Relaxation rate of a birth–death process with saturable gain

A count n = 0, 1, 2, … rises by one at rate b(n) = 6(n + 1)/(n + 2) (saturable gain) and falls by one at rate d(n) = 0.25n + 16 min(n, 1) (decay + service). Bound the generator's gap Δ, with no cut-off on n.

Bounds are rounded outwards (lower ones down, upper ones up), and the constant B in Hardy's inequality is rounded up. Percentages come from the printed bounds.

For any observable f, the differences f(n+1) − f(n) decay under a tridiagonal matrix whose row n is −d(n), a(n) = b(n) + d(n+1), −b(n+1). Constants drop out, so its lowest level is Δ. A positive trial vector with successive ratios v(n) gives Chen's Barta-type bound Δ ≥ inf κ(n), κ = a(n) − d(n)/v(n−1) − b(n+1)v(n).
With v = 1, κ = (n² + 5n − 18)/[4(n + 2)(n + 3)] for n ≥ 1, and runs 15.25, −0.25, −0.05, 0.05, 3/28, 1/7, …. Its least value is at n = 1, and gives no bound.
With v = 2, κ = (n³ + 23n² + 144n + 156)/[8(n + 2)(n + 3)] for n ≥ 1, and runs 11.25, 3.375, 3.4, 3.425, 97/28, 197/56, …. Its least value is at n = 1, so Δ ≥ 27/8.

From π(n+1)/π(n) = b(n)/d(n+1), the equilibrium π runs 0.80, 0.15, 0.036, 0.0096, 0.0027, …, with median 0. Hardy's inequality gives Δ ≥ 1/(4B), where B is the largest product of a tail's probability and the resistance Σ1/(πb) between it and the median. From the unrounded π, the largest is 0.00112 × 103 for n ≥ 5. So Δ ≥ 1/(4 × 0.116) ≥ 2.15.

To force κ ≥ x, take p(n) = b(n+1)v(n) from the pivots p(n) = a(n) − x − b(n)d(n)/p(n−1):
n | b | d | a | p at x = 4, rounded down | at 4.1, up
0 | 3 | 0 | 19.25 | 15.2 | 15.2
1 | 4 | 16.25 | 20.5 | 12.2 | 12.2
2 | 4.5 | 16.5 | 21.25 | 11.1 | 11.1
3 | 4.8 | 16.75 | 21.8 | 10.5 | 10.5
4 | 5 | 17 | 22.25 | 10.1 | 10.1
5 | 36/7 | 17.25 | 317/14 | 9.85 | 9.76
6 | 5.25 | 17.5 | 23 | 9.67 | 9.49
7 | 16/3 | 17.75 | 70/3 | 9.54 | 9.26
8 | 5.4 | 18 | 23.65 | 9.46 | 9.06
9 | 60/11 | 18.25 | 527/22 | 9.43 | 8.87
10 | 5.5 | 18.5 | 24.25 | 9.45 | 8.68
11 | 72/13 | 18.75 | 319/13 | – | 8.48
12 | 39/7 | 19 | 695/28 | – | 8.24
13 | 5.6 | 19.25 | 25.1 | – | 7.92
14 | 5.625 | 19.5 | 25.375 | – | 7.43
15 | 96/17 | 19.75 | 436/17 | – | 6.54
16 | 17/3 | 20 | 311/12 | – | 4.49
17 | 108/19 | 20.25 | 995/38 | – | −3.55
As p(10) ≥ (5/3)b(11), continue with v = 5/3. Then κ(11 + j) − 4 ≥ (2j³ + 49j² + 309j + 10)/[20(j + 13)(j + 14)] ≥ 0, so Δ ≥ 4. The pivot −3.55 shows that a finite block has a level at or below 4.1, so Δ ≤ 4.1.

The same two tests, with x optimized:
pivots kept | tail v | Δ ≥ | Δ ≤ | width over the best upper bound | seconds
4 | 11/6 | 3.54 | 6.92 | 83% | 0.08
8 | 9/5 | 3.83 | 4.73 | 22% | 0.06
12 | 5/3 | 4.036 | 4.24 | 5.0% | 0.07
15 | 14/9 | 4.0650 | 4.121 | 1.4% | 0.07
19 | 13/9 | 4.07110 | 4.0787 | 0.19% | 0.07
23 | 7/5 | 4.07133 | 4.07204 | 0.017% | 0.08
27 | 11/8 | 4.07135 | 4.07140 | 0.0012% | 0.08

So 4.07135 ≤ Δ ≤ 4.07140, a width of 0.0012% of the upper bound. Hardy reaches 53% of that bound, and v = 2 reaches 83%. The test function n has ⟨b⟩/Var n ≈ 3.23/0.385, about 2.06 times that bound (uncertified).